Eight spin-½ bosons on Haldane's sphere at 2l = 4 with V₀ and V₁ repulsion, total spin 0

N = 8 spin-½ bosons share the 5 orbitals of one Landau level on a sphere, a finite shell with l = 2. That is the value 2l = (1/2) N of the bosonic integer Hall ν = 2 state. With n_m the number of pairs of angular momentum 2l − m (spin triplets for even m, singlets otherwise), and Haldane's pseudopotentials V_m as coefficients,
H = n₀ + 0.25 n₁.
Bound the lowest energy E with total spin S = 0.

After allowing for any numerical error, bounds are rounded outwards (lower ones down, upper ones up), and the certificate's constant down. Gaps come from the printed numbers.

The 5 numbers n_m ≥ 0 sum to 28, of which S(S + 1)/2 + 3N(N − 2)/8 = 18 are triplets. Spread evenly over the pair states they give 12.55, the mean energy of all 490 states with S = S_z = 0. The best S = 0 vector in 390 occupation states (30 ms) gives E ≤ 8.18. Gaps to the upper bound are given as shares of the 4.37 gained below that mean.

Minimizing ⟨H⟩ over mean n_m, under conditions that every state obeys, bounds E from below. The rank-k density multipole has the square G_k = 8 + 2 Σ R_k(m) n_m ≥ 0, where the 6j symbol in R_k(m) = 5(−1)^m{2 2 4−m; 2 2 k} makes it a polynomial in x = (4 − m)(5 − m)/12 − 1: R₁ = x, R₂ = (12 x² + x − 4)/7. The spin density gives G′_k = 24 + 2 (Σ_triplet − 3 Σ_singlet) R_k n_m ≥ 0.
With G₁ alone, the minimum 6.78 has n₀ = 30/7, n₁ = 10 and n₂ = 96/7, where R₁ ≈ 0.667, 0, −0.500 and G₁ = 0.
With G₁ and G₂ alone, the minimum 7.81 has n₀ = 186/35, n₁ = 10, n₂ = 72/7 and n₄ = 2.4, where R₂ ≈ 0.286, −0.571, −0.214, 1.000 and G₁ = G₂ = 0.
Each row gives the bound, and the multipole that its minimum violates most (relative to its constant term), both from unrounded n_m.
conditions | E ≥ | gap | worst multipole | time
G_k, k ≤ 1 | 6.78 | 32% | G₂ = −6.9 | <1 ms
G_k, k ≤ 2 | 7.81 | 8.5% | all ≥ 0 | <1 ms
all G_k, G′_k | 7.81 | 8.5% | all ≥ 0 | <1 ms

A rounded certificate for the full linear program subtracts
0.364 G₁ + 0.15 G₂ + 0.007 (triplets − 18)
from H, leaving the constant −3.9860 and pair energies ≥ 0.4210. So E ≥ 28·0.4210 − 3.9860 ≥ 7.80. The best trial state's excess of 0.38 over that sits, by unrounded values, in G₂ (92%) and n₃ (5%), with the other 3% in smaller terms. The unrounded certificate, which isn't printed, proves the stronger 7.81.

In all, 7.81 ≤ E ≤ 8.18, with the lower bound from the unrounded certificate.

The mean n_m at each optimum, and the structure factor from all the unrounded n_m (uncertified):
m | x | spread evenly | linear program | best trial
0 | 0.67 | 10.80 | 5.31 | 5.79
1 | 0 | 7.00 | 10.00 | 9.52
2 | −0.50 | 6.00 | 10.29 | 9.49
3 | −0.83 | 3.00 | 0 | 0.48
4 | −1.00 | 1.20 | 2.40 | 2.71
G_k/8 for k = 1, …, 4, linear program: 0, 0, 1.07, 2.17.
Best trial: 0.00, 0.28, 0.93, 2.12.

The same conditions, spin by spin:
S | E ≥ | E ≤
0 | 7.81 | 8.18
1 | 7.82 | 8.69
2 | 7.83 | 8.81
3 | 7.85 | 8.63
4 | 8.57 | 9.01
The ground state must have S ≤ 3. A Zeeman term −B S_z forces S = 4 when B > 1.16, and can't when 0 ≤ B < 0.09.